Temple's inequality by Wick ordering in two dimensions

(a) A particle in two dimensions has H = −∇² + V with V = 2x⁴ + x²y² + y⁴ + x² + y² (ħ²/2m = 1). E₀ is its lowest energy. Enclose E₀ from the mean and variance of H in a Gaussian.
(b) As in (a), with V = 2x⁴ + x²y² + y⁴ + 4x² + y².

Bounds are rounded outwards (lower ones down, upper ones up), and energy variances are rounded up. Gaps and percentages come from the rounded numbers as printed.

(a) The ground state is unchanged by every reversal of coordinates that keeps V; let E₁ be the next such level. With V₀ = 4x² + 4y²,
  V − V₀ = 2(x² + y²/4 − 3/4)² + (7/8)(y² − 9/7)² − 18/7
V₀'s first such excited state is the one that grows as x² times its Gaussian, at 2 + 2 + 4 + 4 = 12, so E₁ ≥ 12 − 18/7 = 66/7 = ρ. If E₁ ≥ ρ, then (H − E₀)(H − ρ) ≥ 0, so a state of mean energy η < ρ and variance σ² gives Temple's bounds η − σ²/(ρ − η) ≤ E₀ ≤ η.

If a Gaussian φ² gives x the variance α, the Wick powers :x²: = x² − α, :x³: = x³ − 3αx and :x⁴: = x⁴ − 6αx² + 3α² are orthogonal, with ⟨(:xⁿ:)²⟩ = n!αⁿ. Mixed powers are their products. In them, the constant term of Hφ/φ is η and the rest gives σ².

Take φ = e^(−x² − y²), with variances (1/4, 1/4). Then
  Hφ/φ = 2x⁴ + x²y² + y⁴ − 3x² − 3y² + 4
    = 2:x⁴: + :x²y²: + :y⁴: + (1/4):x²: − (5/4):y²: + 25/8
  σ² = 2²(3/32) + (1/64) + (3/32) + (1/4)²(1/8) + (5/4)²(1/8) ≤ 0.688
with 55% of that from :x⁴:. So η = 25/8 and E₀ ≥ 25/8 − 0.688/(66/7 − 25/8) > 3.015.

So 3.015 ≤ E₀ ≤ 3.125, a gap of 3.6% of the zero-point energy. Numerically (uncertified) E₀ ≈ 3.0749. On the same scale the lower bound misses it by 1.9%, and the upper by 1.6%.

(b) With V₀ = 4x² + 4y²,
  V − V₀ = 2(x² + y²/4)² + (7/8)(y² − 12/7)² − 18/7
V₀'s first such excited state is the one that grows as x² times its Gaussian, at 2 + 2 + 4 + 4 = 12, so E₁ ≥ 12 − 18/7 = 66/7 = ρ.

Take φ = e^(−3x²/2 − y²), with variances (1/6, 1/4). Then
  Hφ/φ = 2x⁴ + x²y² + y⁴ − 5x² − 3y² + 5
    = 2:x⁴: + :x²y²: + :y⁴: − (11/4):x²: − (4/3):y²: + 61/16
  σ² = 2²(1/54) + (1/144) + (3/32) + (11/4)²(1/18) + (4/3)²(1/8) ≤ 0.818
with 51% of that from :x²:. So η = 61/16 and E₀ ≥ 61/16 − 0.818/(66/7 − 61/16) > 3.666.

Take φ = e^(−4x²/3 − 5y²/6), with variances (3/16, 3/10). Then
  Hφ/φ = 2x⁴ + x²y² + y⁴ − 28x²/9 − 16y²/9 + 13/3
    = 2:x⁴: + :x²y²: + :y⁴: − (101/180):x²: + (151/720):y²: + 36037/9600
  σ² = 2²(243/8192) + (81/6400) + (243/1250) + (101/180)²(9/128) + (151/720)²(9/50) ≤ 0.356
with 55% of that from :y⁴:. So η = 36037/9600 and E₀ ≥ 36037/9600 − 0.356/(66/7 − 36037/9600) > 3.691.

So 3.691 ≤ E₀ ≤ 3.754, a gap of 1.7% of the zero-point energy. Numerically (uncertified) E₀ ≈ 3.7352. On the same scale the lower bounds 3.666 and 3.691 miss it by 1.9% and 1.2%, and the upper bounds 3.813 and 3.754 by 2.1% and 0.50%.